Cutting a 14-site piece of the square lattice into fragments: lower bounds in the Hubbard model

The sites, with one orbital each, lie on a square grid:

         1   2   3
     4   5   6   7
     8       9  10
11  12  13  14

The 17 nearest-neighbour bonds are 1–2–3, 4–5–6–7, 9–10, 11–12–13–14, 1–5, 2–6, 3–7, 4–8, 6–9, 7–10, 8–12 and 9–14. The Hamiltonian is H = −t Σ hᵢⱼ + U Σ nᵢ↑nᵢ↓, where hᵢⱼ = Σσ (c†ᵢσ cⱼσ + h.c.) hops along a bond. Here t = 1 and U = 12, so energies are in units of t.

We bound E₀, the lowest energy of this finite lattice model with 12 electrons, using interacting pieces of at most six sites.

Bounds are rounded outwards (lower ones down, upper ones up, after a tiny safety margin that can shift even round values). Gaps and percentages come from the printed numbers.

From above, the best determinant found, with Sᶻ = 2, gives −5.387 and a matrix-product state of bond dimension 200 gives E₀ ≤ −7.069, with a hopping energy of −9.51. For a lower bound, put xᵢ = nᵢ − 1 and qᵢ = xᵢ²/2. Since Σxᵢ = −2, the on-site terms equal 12Σqᵢ − 12, and any multiple μ(Σxᵢ + 2) can be subtracted. If H is cut into pieces, E₀ is at least the sum of their lowest eigenvalues, each taken over all electron numbers N and spins S (Anderson's bound).

Start with the bonds. Each term is shared equally among those of the 17 pieces that contain it. Here μ = −5.4, which leaves a constant of −1.2. Like pieces share a row.

piece | how many | N, S | energy ≥
−h₁₂ + 6q₁ + 4q₂ + 2.7x₁ + 1.8x₂ | 10 | 1, 1/2 | −0.752
−h₂₆ + 4q₂ + 3q₆ + 1.8x₂ + 1.35x₆ | 4 | 2, 0 | −0.916
−h₄₈ + 6(q₄ + q₈) + 2.7(x₄ + x₈) | 2 | 1, 1/2 | −0.701
−h₁₁,₁₂ + 12q₁₁ + 4q₁₂ + 5.4x₁₁ + 1.8x₁₂ | 1 | 1, 1/2 | −0.620

So E₀ ≥ −1.2 − 10×0.752 − 4×0.916 − 2×0.701 − 0.620 = −14.406. The pieces' ground states disagree: ⟨q₂⟩ is 0.087 in {2, 6} but 0.262 in {2, 3} (the symmetry-averaged trial state has 0.080). Moving a little of a term to the piece where it contributes the higher energy raises the sum.

The next table tunes the shares, then adds a free-electron piece that spans the whole graph (its minimum is −Σ|one-electron levels|), and then lets overlapping pieces trade terms Sᵢ·Sⱼ, xᵢxⱼ and longer hops that cancel in the sum. Each entry has its own tuned μ. A piece that lies inside a larger one is dropped. A linking piece is a bond that those rings miss, with its neighbours if that makes at most six.

pieces | how many | sites in each | equal | tuned | free piece | trades | gap/hopping energy | seconds
bonds | 17 | 2 | −14.09 | −13.98 | −12.92 | −12.92 | 62% | 0.9
stars (a site and its neighbours) | 13 | 3–5 | −10.36 | −9.17 | −9.17 | −9.12 | 22% | 3.5
connected triples | 28 | 3 | −11.47 | −10.75 | −10.68 | −10.34 | 34% | 4.3
squares with linking pieces | 9 | 4–5 | −9.37 | −8.47 | −8.47 | −8.39 | 14% | 3.4
connected sets of four | 46 | 4 | −10.71 | −8.59 | −8.59 | −8.51 | 15% | 19
fused squares (joined in pairs where they share a bond) with linking pieces | 8 | 4–6 | −9.03 | −8.03 | −8.03 | −7.98 | 9.6% | 6.6

For the fused squares with linking pieces, the three steps remove 51%, 0% and 3% of the equal shares' gap.

Here is a whole certificate on the fused squares with linking pieces, with the shares from the column “tuned” rounded. Here μ = −4.35, which leaves a constant of −3.3. Copies are images under the symmetry (1↔10, 2↔7, 4↔14, 5↔9, 8↔13). A piece's slack is its mean in the symmetry-averaged trial state less its bound.

piece | copies | N, S | energy ≥ | slack
−h₁₂ − 0.75(h₁₅ + h₂₆) − 0.65h₂₃ − 0.35h₃₇ − 0.6h₅₆ − 0.25h₆₇ + 10.85q₁ + 10.1q₂ + 6q₃ + 4.9q₅ + 4.55q₆ + 1.9q₇ + 4x₁ + 3.7x₂ + 2.175x₃ + 1.85x₅ + 1.675x₆ + 0.65x₇ | 2 | 5, 1/2 | −1.162 | 0.216
−0.25h₁₅ − 0.95h₄₅ − 0.6h₄₈ − 0.4h₅₆ + 1.15q₁ + 9.2q₄ + 6.9q₅ + 1.45q₆ + 3.85q₈ + 0.35x₁ + 3.25x₄ + 2.45x₅ + 0.5x₆ + 1.4x₈ | 2 | 4, 0 | −0.682 | 0.191
−0.05(h₄₅ + h₄₈ + h₈,₁₂) + 0.6q₄ + 0.2q₅ + 0.55q₈ + 0.1q₁₂ + 0.25x₄ + 0.05(x₅ + x₁₂) + 0.2x₈ | 2 | 3, 1/2 | −0.072 | 0.025
−0.35h₄₈ − 0.55h₈,₁₂ − 0.5h₁₁,₁₂ − 0.4h₁₂,₁₃ + 2.2q₄ + 5.5q₈ + 6q₁₁ + 5.9q₁₂ + 2.1q₁₃ + 0.85x₄ + 2.05x₈ + 2.175x₁₁ + 2.125x₁₂ + 0.7x₁₃ | 2 | 5, 1/2 | −0.477 | 0.076

So E₀ ≥ −3.3 − 2×1.162 − 2×0.682 − 2×0.072 − 2×0.477 = −8.086. The slacks of all copies add up to 1.016, which is this certificate's gap up to rounding, and 43% of that lies in the piece on {1, 2, 3, 5, 6, 7} and its image. The best entry in the table of all the cuts gives −7.98 ≤ E₀ ≤ −7.069.